A lower bound from overlapping impurity models for a 3×3 torus in the Hubbard model

The nine sites have one orbital each, and the 18 bonds are 1–2–3, 4–5–6, 7–8–9, 1–3, 1–4, 1–7, 2–5, 2–8, 3–6, 3–9, 4–6, 4–7, 5–8, 6–9 and 7–9. The Hamiltonian is H = −t Σ hᵢⱼ + U Σ nᵢ↑nᵢ↓, where hᵢⱼ = Σσ (c†ᵢσ cⱼσ + h.c.) hops along a bond. Here t = −1 and U = 1, so energies are in units of |t|.

We bound E₀, the lowest energy of this finite lattice model with five electrons, by writing H as small impurity models plus free electrons.

Bounds are rounded outwards (lower ones down, upper ones up). Gaps and their percentages come from the printed numbers.

The one-electron levels are −2 (four times), 1 (four times) and 4, so five free electrons leave an open shell, with five in the four orbitals at −2. The best determinant found, with Sᶻ = 3/2, gives −9.5665 and a Lanczos vector of spin 3/2 over 3024 determinants gives E₀ ≤ −9.6038. The difference, 0.0373, serves as the correlation energy.

Let P be the spin-summed density matrix of free electrons at a temperature τ. For τ = 1, the best of seven tried for single sites, the chemical potential is −1.74 and the occupations, each rounded from its full value, are 1.13 (×4), 0.12 (×4) and 0.01. In P, site i is tied to just one other orbital, its bath fᵢ ∝ Σ Pᵢⱼcⱼ over j ≠ i. Since n↑n↓ = 0.5(n − 1)² + 0.5(n − 1), we take from H, for each site, the two-orbital piece 0.5(nᵢ − 1)² − vΣσ(c†ᵢσfᵢσ + h.c.) + a(nᵢ − 1) + b(Σσ f†ᵢσfᵢσ − 1), with fᵢ normalized. What remains has no interaction, and the lowest energies of all the parts add up to a lower bound, although the fᵢ overlap. A piece's lowest energy is taken over all electron numbers. Below, fᵢ is row i of 100P, rounded and without its smallest entries, for the first of the equivalent sites; v, a and b are tuned; and the slack is the piece's mean in the symmetry-averaged trial state less its bound.

sites | fᵢ ∝ | v | a | b | energy ≥ | slack
1, 2, 3, 4, 5, 6, 7, 8, 9 | −24c₂ − 24c₃ − 24c₄ − 24c₇ + 10c₅ + 10c₆ + 10c₈ + 10c₉ | 0.85 | 1.21 | 0.66 | −1.5354 | 0.006

The 9 pieces add up to at least −13.8186. H's one-body matrix less theirs has eigenvalues e = −2.135 (four times), −2.121 (four times) and 0.194, and the remainder is Σ e(n − 1) over those orbitals, plus (U/2)(5 − 9) = −2. With 5 electrons Σ e(n − 1) is at least 6.155, so E₀ ≥ −2 + 6.155 − 13.8186 = −9.6636. The 9 pieces' slacks add up to 0.054, which is 90% of the 0.0598 between this and the upper bound.

With P unrounded, τ sets how far the baths reach. A piece can also be a bond with its baths (orthogonalized to it and each other), any one-body terms and tuned shares of U. Each bound is found and verified in about 0.05 s for sites and 0.1 s for bonds, and gaps are shares of the correlation energy.

τ | neighbours' share of Σ Pᵢⱼ², i ≠ j | E₀ ≥ from 9 sites | gap | E₀ ≥ from 18 bonds | gap
0.1 | 80% | −9.6596 | 150% | −9.6564 | 141%
0.2 | 80% | −9.6596 | 150% | −9.6564 | 141%
0.3 | 80% | −9.6596 | 150% | −9.6563 | 141%
0.5 | 80% | −9.6594 | 149% | −9.6562 | 140%
0.7 | 82% | −9.6587 | 147% | −9.6557 | 139%
1 | 85% | −9.6587 | 147% | −9.6561 | 140%
2 | 94% | −9.6773 | 197% | −9.6726 | 184%

At τ = 0.7, the 42 connected triples with their baths (up to six orbitals, 7.2 s) give E₀ ≥ −9.6491, a gap of 121%. Without baths, the bounds and gaps are −10.0001 (1062%) for sites, −10.0016 (1066%) for bonds, −10.0013 (1066%) for triples and −9.9921 (1041%) for connected sets of four. At best, −9.6491 ≤ E₀ ≤ −9.6038. At other U, the best of those temperatures give:

U | best determinant | E₀ ≤ | τ | E₀ ≥ from sites | gap | τ | E₀ ≥ from bonds | gap
0.5 | −9.7804 | −9.7900 | 0.7 | −9.8059 | 166% | 0.7 | −9.8056 | 163%
2 | −9.158 | −9.295 | 1 | −9.460 | 120% | 1 | −9.448 | 112%
4 | −8.458 | −8.874 | 1 | −9.264 | 94% | 1 | −9.233 | 86%
8 | −7.691 | −8.451 | 1 | −9.123 | 88% | 1 | −9.070 | 81%